The scattering length of the parabolic potential in the s wave, bounded by its Born series

In the continuum in three dimensions, H = −∇² + g v(r) (ħ = 1, mass ½), with v(r) = 1 − r² for r < 1 and v = 0 beyond. At zero energy and ℓ = 0 the radial function R approaches 1 − a/r. How tightly do N Born terms confine a at g = 120 and g = −4, and what changes with ℓ = 1?

Bounds are rounded outwards (lower ones down, upper ones up), as is the limit on the eigenvalues x, but coefficients in formulas go to the nearest. Percentages, except shares of μ, come from the printed numbers.

Expand R = Σ(−g)ⁿfₙ from the free solution f₀ = 1. Later orders are bounded and solve −fₙ₊₁″ − 2fₙ₊₁′/r = v fₙ with fₙ₊₁′(1) = −fₙ₊₁(1). Then a = m₀g − m₁g² + m₂g³ − …, with mₙ = fₙ₊₁(1).

v f₀ = 1 − r²
f₁ = 1/4 − r²/6 + r⁴/20
m₀ = 2/15 ≈ 0.1333333
v f₁ = 1/4 − 5r²/12 + 13r⁴/60 − r⁶/20
f₂ = 73/1440 − r²/24 + r⁴/48 − 13r⁶/2520 + r⁸/1440
m₁ = 8/315 ≈ 0.02539683
v f₂ = 73/1440 − 133r²/1440 + r⁴/16 − 131r⁶/5040 + 59r⁸/10080 − r¹⁰/1440
f₃ = 6019/604800 − 73r²/8640 + 133r⁴/28800 − r⁶/672 + 131r⁸/362880 − 59r¹⁰/1108800 + r¹²/224640
m₂ = 1432/289575 ≈ 0.004945178
m₃ = 166304/172297125, m₄ ≈ 0.0001884493, m₅ ≈ 0.00003679431, m₆ ≈ 7.184042×10⁻⁶

These are moments of a positive measure μ on the eigenvalues x of the Birman–Schwinger kernel K = √v (−∇²)⁻¹ √v, and a = ∫ g dμ/(1 + gx). Here Tr K = 1/4 = 0.25 and Tr K² = 7/180 ≈ 0.038889, which exceeds each x², so 0 < x < 1/5. For g > −5, Jensen's inequality for dμ shows that (2g/15)/(1 + 4g/21) is below a for repulsion and above it for attraction. For x dμ it gives a ≤ 2g/15 − (8g²/315)/(1 + 1253g/6435). For (1 − 5x)dμ, whose mean is (m₁ − 5m₂)/(m₀ − 5m₁) = 136/1287, it gives a ≥ (286g/21245)/(1 + 136g/1287) + (1528g/12747)/(1 + g/5). With m₀m₂ − m₁² = 3056/212837625, m₀m₃ − m₁m₂ = 24064/7753370625 and m₁m₃ − m₂² ≈ 5.8643×10⁻⁸, the two-point Gauss rule sharpens the first formula to (2g/15 + 17512g²/5114025)/(1 + 10528g/48705 + 0.00408421g²). Decimals are shown rounded, while these formulas, the Born sums and the bounds use unrounded ones. The tables use such rules for N moments, fixing nodes at the ends of the range as needed (Radau, Lobatto), and gaps are relative to a as found by direct integration.

At g = 120 the series diverges, its radius being below m₀/m₁ ≈ 5.250:
N | Born sum | lower | upper | gap
1 | 16.00 | 0.640 | 16.0 | 1980%
2 | −349.7 | 0.670 | 1.372 | 91%
3 | 8196 | 0.693 | 0.991 | 39%
4 | −192000 | 0.761 | 0.956 | 25%
5 | 4497000 | 0.762 | 0.7825 | 2.6%
6 | −1.054×10⁸ | 0.77320 | 0.7818 | 1.1%
7 | 2.469×10⁹ | 0.77324 | 0.77424 | 0.13%
Direct integration (uncertified) gives 0.77397, so the upper bound has 93% of the slack at N = 4. The hard sphere's a ≤ 1 beats the upper bound up to N = 2.

At g = −4 the sector has no bound state, since 4 < 5:
N | Born sum | lower | upper | gap
1 | −0.5333 | −2.67 | −0.53 | 90%
2 | −0.9397 | −2.57 | −2.24 | 14%
3 | −1.256 | −2.50 | −2.370 | 5.5%
4 | −1.503 | −2.417 | −2.38421 | 1.4%
5 | −1.696 | −2.38508 | −2.3843923 | 0.029%
6 | −1.847 | −2.384419 | −2.384397725 | 0.00089%
Direct integration (uncertified) gives −2.384397768, so the four-term sum misses by 37% and the Gauss rule by 0.0079%.

With ℓ = 1, R approaches r − a/r², R/r = Σ(−g)ⁿfₙ, f₀ = 1 and −fₙ₊₁″ − 4fₙ₊₁′/r = v fₙ with fₙ₊₁′(1) = −3fₙ₊₁(1):
v f₀ = 1 − r²
f₁ = 1/12 − r²/10 + r⁴/28
m₀ = 2/105 ≈ 0.01904762
v f₁ = 1/12 − 11r²/60 + 19r⁴/140 − r⁶/28
f₂ = 47/10080 − r²/120 + 11r⁴/1680 − 19r⁶/7560 + r⁸/2464
m₁ = 8/10395 ≈ 0.0007696008
v f₂ = 47/10080 − 131r²/10080 + 5r⁴/336 − 137r⁶/15120 + 971r⁸/332640 − r¹⁰/2464
f₃ = 4577/19958400 − 47r²/100800 + 131r⁴/282240 − 5r⁶/18144 + 137r⁸/1330560 − 971r¹⁰/43243200 + r¹²/443520
m₂ = 488/14189175 ≈ 0.00003439242
m₃ ≈ 1.572850×10⁻⁶
Now Tr K = 1/12 ≈ 0.083333 and Tr K² = 1/420 ≈ 0.0023810, so 0 < x < 1/20. For g > −20, (9386g/1419165)/(1 + 116g/5187) + (24704g/1986831)/(1 + g/20) ≤ a ≤ 2g/105 − (8g²/10395)/(1 + 61g/1365). At g = 120 that is 0.428 ≤ a ≤ 0.544, around the integrated 0.4673, a gap of 25% instead of 39%. The Gauss rule (2g/105 + 0.000288984g²)/(1 + 51968g/935085 + 0.000439881g²) gives a ≥ 0.4603. Numerically, the largest x is 1/21.68 instead of 1/5.122, and its share of μ 84% instead of 97%.